Band bottom of a base-centred orthorhombic array of quantum dots with space group Cmcm

A particle in the infinite continuum has H = −∇²/(4π²) + V. The cell is spanned by perpendicular vectors of lengths 1, 0.8 and 1.25, with the extra translation (1/2, 1/2, 0). With centres in fractional coordinates, V = −3 in balls of radius 0.27 centred at (0, 0.35, 1/4) and (0, 0.65, 3/4); and V = 0 elsewhere. Bound its least energy E₀.

Bounds are rounded outwards (lower ones down, upper ones up), and each term in a sum's upper bound is rounded up. Percentage widths come from the printed numbers.

The balls fill f = 4×(4π/3)×0.27³ ≈ 0.3298 of the cell. So ⟨V⟩ ≈ −0.9894, its variance is σ² ≈ 1.989, and −3 ≤ E₀ ≤ −0.989. Wave vectors are listed in the reciprocal basis, so exp(2πi G·r) is periodic for integers G = (h, j, l) with h + j even, and |G|² = h² + 1.5625j² + 0.64l². The ground state is periodic, and every wave but the constant has kinetic energy t = |G|² ≥ 0.64. Temple's bound fails, since 0.64 − 3 doesn't exceed ⟨V⟩. Capping all those t at 0.64 lowers H to 0.64 + V minus 0.64 times the projector on the constant. So E is a lower bound if 0.64 + V − E is positive, with harmonic mean at least 0.64. At E = −2.604 that mean is 1/(0.3298/0.244 + 0.6702/3.244) ≈ 0.6418.

The Fourier coefficients are V(G) = V f F S, where F = 3(sin x − x cos x)/x³ at x = 2π|G| × radius, and S is the mean of exp(−2πi G·r) over the centres. Let w sum |V(G)|² over a set of equivalent G, so that by Parseval the w total σ². Among the first shells, it vanishes for (0, 0, 1), (2, 0, 1) and (0, 0, 3). Off the constant, H ≥ t − 3, so by the Schur complement any E below −2.36 with Σ w/(t − 3 − E) ≤ ⟨V⟩ − E is a lower bound. Try E = −2.361, with F and w calculated from unrounded values:

G | count | t | x | F | S | w | w/(t − 0.639) ≤
(0, 0, 2) | 2 | 2.56 | 2.71 | 0.433 | −1 | 0.3666 | 0.1909
(1, 1, 0) | 4 | 2.5625 | 2.72 | 0.432 | −0.588 | 0.2528 | 0.1315
(1, 1, 1) | 8 | 3.2025 | 3.04 | 0.335 | −0.809 | 0.5752 | 0.2244
(2, 0, 0) | 2 | 4 | 3.39 | 0.233 | 1 | 0.1066 | 0.0318
(1, 1, 2) | 8 | 5.1225 | 3.84 | 0.122 | 0.588 | 0.0402 | 0.0090

The remaining 0.648, or 33% of σ², has t ≥ 6.25 and adds at most 0.1155. The total, 0.7031, is under ⟨V⟩ − E ≥ 1.3716, so E₀ ≥ −2.361, which beats −2.604.

In real space, cut out a ball of radius 0.32 around each dot, with a free (Neumann) wall, which can only lower the energy. These don't overlap, and H ≥ 0 between them. At E = −2.015 the radial solution sin(qr)/r has q ≈ 6.236, no node, and u′/u ≈ −4.41 at r = 0.27. The outer solution, with decay rate 8.919 and no slope at the wall, has the lower value −4.42 there. Joined, they make a positive u with Hu ≥ Eu, so E₀ ≥ −2.015, which is better than −2.361.

Now keep all waves below t = Λ, and write [g] for a function's matrix in them. Schur's bound subtracts ([V²] − [V]²)/(Λ − 3 − E) from [V]. Capping the kinetic energy at Λ replaces [V] by [1/(Λ + V − E)]⁻¹ − Λ + E, since a positive g is at least [1/g]⁻¹. Either way, E is a lower bound if t plus that matrix has no eigenvalue below E.

waves | Λ | Ritz (upper) | Schur | capped | width/(⟨V⟩ − E₀) | time
1 | 0.640 | −0.98 | −3.25 | −2.61 | 291% | 3 ms
17 | 4 | −1.44 | −1.83 | −1.68 | 43% | 4 ms
43 | 8.32 | −1.529 | −1.609 | −1.597 | 12% | 6 ms
157 | 17.6 | −1.544 | −1.567 | −1.565 | 3.7% | 30 ms
399 | 33.3 | −1.5483 | −1.5568 | −1.5563 | 1.4% | 0.2 s
979 | 61.6 | −1.5498 | −1.5532 | −1.5531 | 0.59% | 2.0 s

So −1.5531 ≤ E₀ ≤ −1.5498. The table's percentages take ⟨V⟩ − E₀ as 0.5604. From 157 waves on, the width falls about as Λ^−1.5. The Ritz state has kinetic energy 0.55, and 70% of its weight in the balls, which fill 33%.

Second-order perturbation theory has Σw/t ≈ 0.1432 + 0.0987 + 0.1796 + 0.0267 + 0.0078, plus at most 0.1037. Its energy, in [−1.550, −1.445], isn't placed on either side of E₀ by these bounds.

At other strengths:

V scaled by | ⟨V⟩ | capped, one wave | E₀ from 399 waves
−1 | 0.989 | 0.183 | [0.6355, 0.6415]
0.25 | −0.247 | −0.457 | [−0.2802, −0.2795]
1 | −0.989 | −2.604 | [−1.5563, −1.5483]
4 | −3.958 | −11.579 | [−9.593, −9.543]